The low levels of Li₂H₄⁹⁺ as a piece of the diamond lattice

Nuclei 1–6, of charges 1, 1, 3, 3, 1, 1, are fixed at (0,1,2), (1,2,1), (2,1,0), (3,0,1), (4,1,2) and (5,2,1), in units of 1/√3. An electron in ℝ³, at distances r₁, …, r₆ from them, has H = −½Δ − 1/r₁ − 1/r₂ − 3/r₃ − 3/r₄ − 1/r₅ − 1/r₆ in atomic units. Which levels lie below −4.65125, and in what order?

Bounds are rounded outwards (lower ones down, upper ones up). Gaps come from the printed bounds.

The point group C₂ makes the sites within {1,6}, {2,5} and {3,4} equivalent. Its 2 symmetry sectors are named here by a function that belongs to each, about the centroid, (s) being the invariant one. The second level of (s) is called 2(s). One s orbital on each of the 6 sites spans 3×(s) and 3×(x), and the 18 p orbitals span 9×(s) and 9×(x).

The table gives the distances Rᵢⱼ and, from their unrounded values, the potential of the other charges Zⱼ and ⟨H⟩ (rounded up) in each nucleus's own 1s orbital.
site | to 1 | to 2 | to 3 | to 4 | to 5 | to 6 | Σ Zⱼ/Rᵢⱼ | 1s energy
1 | 0 | 1 | 1.63 | 1.91 | 2.31 | 3 | 5.17 | −5.09
2 | 1 | 0 | 1 | 1.63 | 1.91 | 2.31 | 6.79 | −5.97
3 | 1.63 | 1 | 0 | 1 | 1.63 | 1.91 | 5.75 | −10.2

By Birman–Schwinger, the levels below −(3.05)²/2 are as many as the eigenvalues above 3.05 of Σ ZᵢPᵢₙ/n, where Zᵢ is site i's charge and Pᵢₙ projects on its shell n of Sturmians (hydrogen orbitals with exponent 3.05) in the inner product of −½Δ + 4.65125. Past shell N, replacing 1/n by 0 can only lower that count, and by 1/(N+1) only raise it. The larger count is finite once 10/(N+1) < 3.05, from N = 3 on. Interval arithmetic gives these numbers of levels in each sector, and of states in all:
N | (s) | (x) | states | time
2 | ≥1 | ≥1 | ≥2 | 6 ms
3 | 2–7 | 2–5 | 4–12 | 20 ms
4 | 2–5 | 2–4 | 4–9 | 20 ms
6 | 3–4 | 3 | 6–7 | 80 ms
8 | 4 | 3 | 7 | 0.4 s
So exactly 7 states, not counting spin, lie below −4.65125.

Moving the exponent from 3.05 until a count changes encloses each level E.
level | N=4 (0.2 s) | N=6 (0.3 s) | N=9 (2.8 s) | functions | last gap/(−E)
1(s) | [−11.6, −9.8] | [−11.17, −10.68] | [−11.05, −10.88] | 855 | 2%
2(s) | [−6.84, −5.85] | [−6.65, −6.43] | [−6.601, −6.558] | 855 | 0.7%
3(s) | [−5.63, −4.40] | [−5.38, −5.15] | [−5.337, −5.297] | 855 | 0.8%
4(s) | [−5.40, −3.75] | [−4.99, −4.63] | [−4.907, −4.834] | 855 | 2%
1(x) | [−10.2, −7.4] | [−9.42, −8.53] | [−9.20, −8.93] | 855 | 3%
2(x) | [−6.61, −5.62] | [−6.44, −6.27] | [−6.408, −6.377] | 855 | 0.5%
3(x) | [−5.63, −4.01] | [−5.30, −4.88] | [−5.207, −5.113] | 855 | 2%
Of 12 pairs of levels in different sectors, these columns order 7, 9 and 12. N = 9 proves 1(s) < 1(x) < 2(s) < 2(x) < 3(s) < 3(x) < 4(s).

The first excitation, to 1(x), costs between 1.68 and 2.12.

With all lengths times 0.5, N = 9 gives 1(s) in [−16.845, −16.788], 1(x) in [−10.994, −10.923], 2(s) in [−9.167, −9.142], 2(x) in [−8.993, −8.973], 3(s) in [−7.085, −7.053], 3(x) in [−5.692, −5.644] and 4(s) in [−5.558, −5.543]. So these levels have the same order at both sizes.